Bounds on Li₂He⁶⁺ (line, R = 0.6 bohr) carried over from other molecules

Two electrons move in the continuum around fixed nuclei: Li(1), Li(2) and He lie on a line in that order, with spacing R, where R = 0.6. In atomic units Ĥ = h₁ + h₂ + 1/r₁₂, with h = −∇²/2 − 3/r_Li(1) − 3/r_Li(2) − 2/r_He. Energies omit the nuclear repulsion, 6/0.6 + 9/0.6 + 6/1.2 = 30. The point group is C∞v, of whose rotations about the z axis only multiples of 45° are used to sort the states. How well do certified results for other charges and sizes bound the energy E of its lowest singlet and triplet, with no new integral?

Bounds are rounded outwards (lower ones down, upper ones up), with L/κ and its weighted sum rounded down. Percentages come from the printed numbers.

Let another molecule have the certified lower bound L, and fit on some of these centres when enlarged κ times. Scaling gives κT − ΣZ/r + 1/r₁₂ ≥ L/κ with its charges Z, where T is the kinetic energy. From a library of solved molecules of comparable charge and size, a linear program picks some, with weights w that use no more repulsion than Ĥ has (Σw ≤ 1), and leave a share t = 1 − Σwκ ≥ 0 of T. If charges totalling z are still missing, they and tT are bounded like a hydrogenic atom, which costs z²/t for singlets and 5z²/(8t) for triplets. Then E is at least Σ wL/κ less that cost. Each row names a molecule, its charges and the centres that it is put on, and κ is the first two centres' distance here over that in the molecule (rounded up if irrational).

singlets of diatomics | L | κ | Z at Li(1) | Z at Li(2) | Z at He | L/κ | w
LiHe³⁺ (3, 2) on Li(2), Li(1) | −11.675 | 0.6/1 = 0.6 | 2 | 3 | 0 | −19.459 | 25/54
BBe⁷⁺ (5, 4) on Li(2), Li(1) | −37.206 | 0.6/0.6 = 1 | 4 | 5 | 0 | −37.206 | 1/36
BBe⁷⁺ (5, 4) on Li(2), He | −37.206 | 0.6/0.6 = 1 | 0 | 5 | 4 | −37.206 | 5/36
CBe⁸⁺ (6, 4) on Li(2), Li(1) | −54.199 | 0.6/0.4 = 1.5 | 4 | 6 | 0 | −36.133 | 7/54
C₂¹⁰⁺ (6, 6) on Li(1), He | −50.861 | 1.2/0.8 = 1.5 | 6 | 0 | 6 | −33.908 | 13/54
weighted sum |  | 1 | 3 | 3 | 2 | −28.0568 | 1

No charge is missing, so E ≥ −28.0568.

singlets of up to three centres | L | κ | Z at Li(1) | Z at Li(2) | Z at He | L/κ | w
He₂H³⁺ (2, 2, 1) on Li(1), Li(2), He | −10.216 | 0.6/0.8 = 0.75 | 2 | 2 | 1 | −13.622 | 6/13
Li₂H⁵⁺ (3, 3, 1) on Li(1), Li(2), He | −21.245 | 0.6/0.6 = 1 | 3 | 3 | 1 | −21.245 | 1/13
Be₂Li⁹⁺ (4, 4, 3) on Li(1), Li(2), He | −42.187 | 0.6/0.5 = 1.2 | 4 | 4 | 3 | −35.156 | 5/13
Be₃¹⁰⁺ (4, 4, 4) on Li(1), Li(2), He | −52.743 | 0.6/0.4 = 1.5 | 4 | 4 | 4 | −35.162 | 1/13
weighted sum |  | 1 | 3 | 3 | 2 | −24.1477 | 1

No charge is missing, so E ≥ −24.1477. From above, the library's best singlet trial function for this shape, that of Be₂Li⁹⁺ (4, 4, 3) on Li(1), Li(2), He, with κ = 1.2, has T ≤ 18.314, 1/r₁₂ ≤ 2.422 and Σ1/r ≥ 5.350 at Li(1), 7.611 at Li(2) and 3.691 at He, so E ≤ 18.314/1.2² + (2.422 − 3·5.350 − 3·7.611 − 2·3.691)/1.2 ≤ −23.817.

triplets of diatomics | L | κ | Z at Li(1) | Z at Li(2) | Z at He | L/κ | w
LiHe³⁺ (3, 2) on Li(2), Li(1) | −9.863 | 0.6/1 = 0.6 | 2 | 3 | 0 | −16.439 | 25/54
BBe⁷⁺ (5, 4) on Li(2), Li(1) | −32.201 | 0.6/0.6 = 1 | 4 | 5 | 0 | −32.201 | 1/36
BBe⁷⁺ (5, 4) on Li(2), He | −32.201 | 0.6/0.6 = 1 | 0 | 5 | 4 | −32.201 | 5/36
CBe⁸⁺ (6, 4) on Li(2), Li(1) | −43.030 | 0.6/0.4 = 1.5 | 4 | 6 | 0 | −28.687 | 7/54
C₂¹⁰⁺ (6, 6) on Li(1), He | −49.728 | 1.2/0.8 = 1.5 | 6 | 0 | 6 | −33.152 | 13/54
weighted sum |  | 1 | 3 | 3 | 2 | −24.6773 | 1

No charge is missing, so E ≥ −24.6773.

triplets of up to three centres | L | κ | Z at Li(1) | Z at Li(2) | Z at He | L/κ | w
He₂H³⁺ (2, 2, 1) on Li(1), Li(2), He | −8.585 | 0.6/0.8 = 0.75 | 2 | 2 | 1 | −11.447 | 1/3
He₃⁴⁺ (2, 2, 2) on Li(1), Li(2), He | −11.138 | 0.6/0.8 = 0.75 | 2 | 2 | 2 | −14.851 | 1/9
BeLiHe⁷⁺ (3, 4, 2) on Li(1), Li(2), He | −27.721 | 0.6/0.5 = 1.2 | 3 | 4 | 2 | −23.101 | 1/9
BeLiHe⁷⁺ (4, 3, 2) on Li(1), Li(2), He | −27.488 | 0.6/0.5 = 1.2 | 4 | 3 | 2 | −22.907 | 1/9
Be₂Li⁹⁺ (4, 4, 3) on Li(1), Li(2), He | −37.064 | 0.6/0.5 = 1.2 | 4 | 4 | 3 | −30.887 | 1/3
weighted sum |  | 1 | 3 | 3 | 2 | −20.8735 | 1

No charge is missing, so E ≥ −20.8735. From above, the library's best triplet trial function for this shape, that of BeLiHe⁷⁺ (3, 4, 2) on Li(1), Li(2), He, with κ = 1.2, has T ≤ 17.429, 1/r₁₂ ≤ 1.419 and Σ1/r ≥ 5.014 at Li(1), 5.969 at Li(2) and 3.822 at He, so E ≤ 17.429/1.2² + (1.419 − 3·5.014 − 3·5.969 − 2·3.822)/1.2 ≤ −20.541.

Solving this system directly shows the losses. In brackets is each bound's distance from the direct upper bound, relative to the ionization energy (the ion's ground energy, from a separate trial function, less this level's upper bound: −12.968 + 23.956 = 10.988 for ¹Σ⁺, −12.968 + 20.682 = 7.714 for ³Σ⁺):

spin | direct enclosure | direct, without electron repulsion | carried lower bounds | carried upper bound
singlet | [−23.9560973, −23.9560369] | −25.942 (18%) | −28.0568 (37%), −24.1477 (1.7%) | −23.817 (1.3%)
triplet | [−20.682744, −20.682637] | −21.873 (15%) | −24.6773 (52%), −20.8735 (2.5%) | −20.541 (1.8%)

The carried bounds alone put the triplet at least 2.9435 above the singlet.